NH₃⁹⁺ as an irregular planar cluster: a lower bound from the local energy of a combination of Slater functions

An electron moves around these fixed nuclei, with positions (x, y, z) in bohr:
  1: charge 7 at (0, 0, 0)
  2: charge 1 at (0.1, −0.18, 0)
  3: charge 1 at (0.15, 0.03, 0)
  4: charge 1 at (−0.13, −0.05, 0)
E is the ground-state energy. In atomic units, without the constant repulsion between the nuclei, H = −∇²/2 + V, where V is the sum over the nuclei of −(charge)/(distance from the nucleus). Write Δ for ∇².
A variational calculation with many Gaussians gives E ≈ −39.470 (computed). The task is to prove a lower bound without a basis set.

Terms that are alike share a coefficient, and are written as sums:
  Σ is over all the nuclei
  Σ_A is over nucleus 1
  Σ_B is over nucleus 2
  Σ_L is over the pair (1, 4), 0.14 apart
  Σ_M is over the pair (1, 2), 0.21 apart
  Σ_O is over the pair (2, 4), 0.26 apart
Inside a sum, a is the electron's distance from the first nucleus and b from the second. So |∇a| = 1 and Δa = 2/a, and c = ∇a·∇b is the cosine of the angle between the directions to the two nuclei. Also r² = x² + y² + z².

For a positive function P, which may have cusps but no kink across a surface, the local energy of φ = P is
  W = Hφ/φ = V − ΔP/(2P).
For any state ψ, integration by parts gives ⟨ψ|H − W|ψ⟩ = ∫|∇ψ − ψ∇φ/φ|²/2 ≥ 0, so E ≥ inf W (Barta's inequality). If P is a linear combination of fixed functions, W ≥ a given bound is one linear constraint on the coefficients for each point, so the best bound comes from linear programs, and needs no integrals. Only a few constraints are active. Adding a multiple of f to P changes W at the rate ((V − W)f − Δf/2)/P. The sum of these rates, weighted by the active constraints' Lagrange multipliers, is the rate at which the best bound starts to change, so it gives the coefficient's sign. The exception is an f that outgrows P far away, as a negative coefficient would then make P negative. Limits are for ε → 0⁺. Where W diverges, the constraint is that its leading coefficient is not negative, and the rates are those of that coefficient. The rates use the printed coefficients. Multipliers and optimized values are only computed. The multipliers add up to 1, apart from those where W diverges, and negligible ones are left out. “Proved” means that P > 0 and W ≥ the bound were verified for all configurations by interval arithmetic on boxes, with 1/r as a coordinate far away, and with each pole bounded through its coefficient. Proved bounds are rounded down, and the gaps and their percentages come from the bounds and E as printed.

Far away, W tends to −k²/2 if P falls off as exp(−kr), so the bound can only approach E if k ≤ √(−2E) ≈ 8.88. Start with equal orbitals on all the nuclei, P = Σ(exp(−7.6a)). At a nucleus, W has a pole with coefficient 7.6/P minus the charge. For one nucleus of each kind:
  nucleus 1: P ≈ 1.869, coefficient −2.934
  nucleus 2: P ≈ 1.537, coefficient 3.945
  nucleus 3: P ≈ 1.616, coefficient 3.703
  nucleus 4: P ≈ 1.591, coefficient 3.777
A negative pole leaves W unbounded below, so this gives no bound.

Each new term comes from a scan of simple ones, with exponents and constants sized from the variational calculation. Every candidate in turn is added, with all the coefficients roughly optimized, and is set aside if that fails or makes them very large. One of the rest is picked by how close its bound comes to the computed E, with a penalty for a long formula. The other candidates shown are sampled afterwards, favouring those that gain, but leaving out any that beat it or nearly tie. Pairs of the candidates shown are tried too, though some may be skipped. A pair is kept only if it looks clearly better than those tried that include the term picked and have no tiny coefficient. The search also tries dropping a term that it added earlier. These tries are reported only when they are adopted.

Round 1. About 180 candidates are tried for a term βf, including these:
  f = exp(−7.6√(0.03 + r²)), Δf = (57.76r²/(0.03 + r²) + 7.6r²/((0.03 + r²)√(0.03 + r²)) − 22.8/√(0.03 + r²)) exp(−7.6√(0.03 + r²)).
  f = y exp(−10√(0.1 + r²)), Δf = (100r²y/(0.1 + r²) + 10r²y/((0.1 + r²)√(0.1 + r²)) − 50y/√(0.1 + r²)) exp(−10√(0.1 + r²)).
  f = Σ_M((a² − b²) exp(−20a)), Δf = Σ_M((−120a + 40b²/a + 400a² − 400b² + 80bc) exp(−20a)).
  f = Σ_A(exp(−10a)), Δf = Σ_A((100 − 20/a) exp(−10a)).
  f = Σ_A(exp(−7.6a)), Δf = Σ_A((57.76 − 15.2/a) exp(−7.6a)).
  f = Σ_O((b² − a²) exp(−10b)), Δf = Σ_O((20a²/b − 60b − 100a² + 40ac + 100b²) exp(−10b)).
  f = y exp(−10√(0.03 + r²)), Δf = (100r²y/(0.03 + r²) + 10r²y/((0.03 + r²)√(0.03 + r²)) − 50y/√(0.03 + r²)) exp(−10√(0.03 + r²)).
With all the coefficients optimized again:
  f | best β | bound
  exp(−7.6√(0.03 + r²)) | −3.0 | −93.6
  y exp(−10√(0.1 + r²)) | no bound
  Σ_M((a² − b²) exp(−20a)) | −20 | −125.7
  Σ_A(exp(−10a)) | 8.9 | −47.2
  Σ_A(exp(−7.6a)) | 13 | −47.4
  Σ_O((b² − a²) exp(−10b)) | no bound
  y exp(−10√(0.03 + r²)) | no bound
Keep Σ_A(exp(−10a)), so that P = Σ(exp(−7.6a)) + β Σ_A(exp(−10a)).
With β = 9, E ≥ −47.3 is proved, which leaves a gap of 7.8 to the computed E.
At the optimum, the active constraint is:
  (1) (0.09, −0.08, 0), 0.10 from nucleus 2: multiplier 1

Round 2. About 180 candidates are tried for a term γf, including these:
  f = Σ_O(ab exp(−10a − 10b)), Δf = Σ_O((2a/b + 2b/a − 20a(2 + c) − 20b(2 + c) + 2c + 200ab(1 + c)) exp(−10a − 10b)).
  f = Σ_L(a² exp(−7.6b)), Δf = Σ_L((6 − 15.2a²/b + 57.76a² − 30.4ac) exp(−7.6b)). It outgrows P far away, so γ ≥ 0.
  f = Σ_M((a² − b²) exp(−20a)).
  f = exp(−10√(0.03 + r²)), Δf = (100r²/(0.03 + r²) + 10r²/((0.03 + r²)√(0.03 + r²)) − 30/√(0.03 + r²)) exp(−10√(0.03 + r²)).
With all the coefficients optimized again:
  f | rate at (1) | best γ | bound
  Σ_O(ab exp(−10a − 10b)) | 0.0078 | 190 | −46.0
  Σ_L(a² exp(−7.6b)) | −0.084 | no gain (meaning under about 1% of what is left to gain)
  Σ_M((a² − b²) exp(−20a)) | 0.16 | 24 | −44.7
  exp(−10√(0.03 + r²)) | 0.40 | 17 | −43.1
Keep exp(−10√(0.03 + r²)), so that P = Σ(exp(−7.6a)) + β Σ_A(exp(−10a)) + γ exp(−10√(0.03 + r²)).
With γ = 17 and β = 10, E ≥ −43.2 is proved, which leaves a gap of 3.7.

Round 3. About 180 candidates are tried for a term δf, including these:
  f = Σ_B(a exp(−10a)), Δf = Σ_B((2/a − 40 + 100a) exp(−10a)).
  f = Σ_L(ab exp(−5a − 5b)), Δf = Σ_L((2a/b + 2b/a − 10a(2 + c) − 10b(2 + c) + 2c + 50ab(1 + c)) exp(−5a − 5b)).
  f = Σ_M(exp(−1.52a − 6.08b)), Δf = Σ_M((−3.04/a − 12.16/b + 2.3104(17 + 8c)) exp(−1.52a − 6.08b)).
  f = Σ_M((a − b)² exp(−3.8a − 3.8b)), Δf = Σ_M((4(a − b)/a − 7.6(a − b)²/a − 4(a − b)/b − 7.6(a − b)²/b + 4(1 − c) + 28.88(1 + c)(a − b)²) exp(−3.8a − 3.8b)).
  f = Σ_M((b − a) exp(−7.6b)), Δf = Σ_M((−2/a + 2/b − 15.2(b − a)/b + 15.2(c − 1) + 57.76(b − a)) exp(−7.6b)).
  f = r² exp(−7.6√(0.03 + r²)), Δf = (6 + 57.76r⁴/(0.03 + r²) + 7.6r⁴/((0.03 + r²)√(0.03 + r²)) − 53.2r²/√(0.03 + r²)) exp(−7.6√(0.03 + r²)). It outgrows P far away, so δ ≥ 0.
  f = Σ_O(exp(−7.6b)/(0.2 + a)), Δf = Σ_O((−15.2/(b(0.2 + a)) + 57.76/(0.2 + a) − 2/(a(0.2 + a)²) + 15.2c/(0.2 + a)² + 2/(0.2 + a)³) exp(−7.6b)).
With all the coefficients optimized again:
  f | best δ | bound
  Σ_B(a exp(−10a)) | −2.3 | −42.9
  Σ_L(ab exp(−5a − 5b)) | −2.7 | −43.0
  Σ_M(exp(−1.52a − 6.08b)) | −0.068 | −43.0
  Σ_M((a − b)² exp(−3.8a − 3.8b)) | −14 | −42.5
  Σ_M((b − a) exp(−7.6b)) | 1.6 | −42.6
  r² exp(−7.6√(0.03 + r²)) | no gain
  Σ_O(exp(−7.6b)/(0.2 + a)) | −0.020 | −43.0
Keep Σ_M((a − b)² exp(−3.8a − 3.8b)), so that P = Σ(exp(−7.6a)) + β Σ_A(exp(−10a)) + γ exp(−10√(0.03 + r²)) + δ Σ_M((a − b)² exp(−3.8a − 3.8b)).
With δ = −14, γ = 8 and β = 8.3, E ≥ −42.6 is proved, which leaves a gap of 3.1.

So far, P = Σ(exp(−7.6a)) + 8.3 Σ_A(exp(−10a)) + 8 exp(−10√(0.03 + r²)) − 14 Σ_M((a − b)² exp(−3.8a − 3.8b))
gives E ≥ −42.6. The gap is 7.9% of the binding energy, −E.

The search went further, and tried other values of k. Those steps are left out, as each gained little or was not proved, but they did lead to a better bound. The best one proved is E ≥ −42.2, which leaves a gap of 2.7, and comes from
  P = Σ(exp(−7.6a)) + 8 Σ_A(exp(−10a)) + 6 exp(−10√(0.03 + r²)) − 6 Σ_M((a − b)² exp(−3.8a − 3.8b)) + 8 Σ_M((a² − b²) exp(−20a)).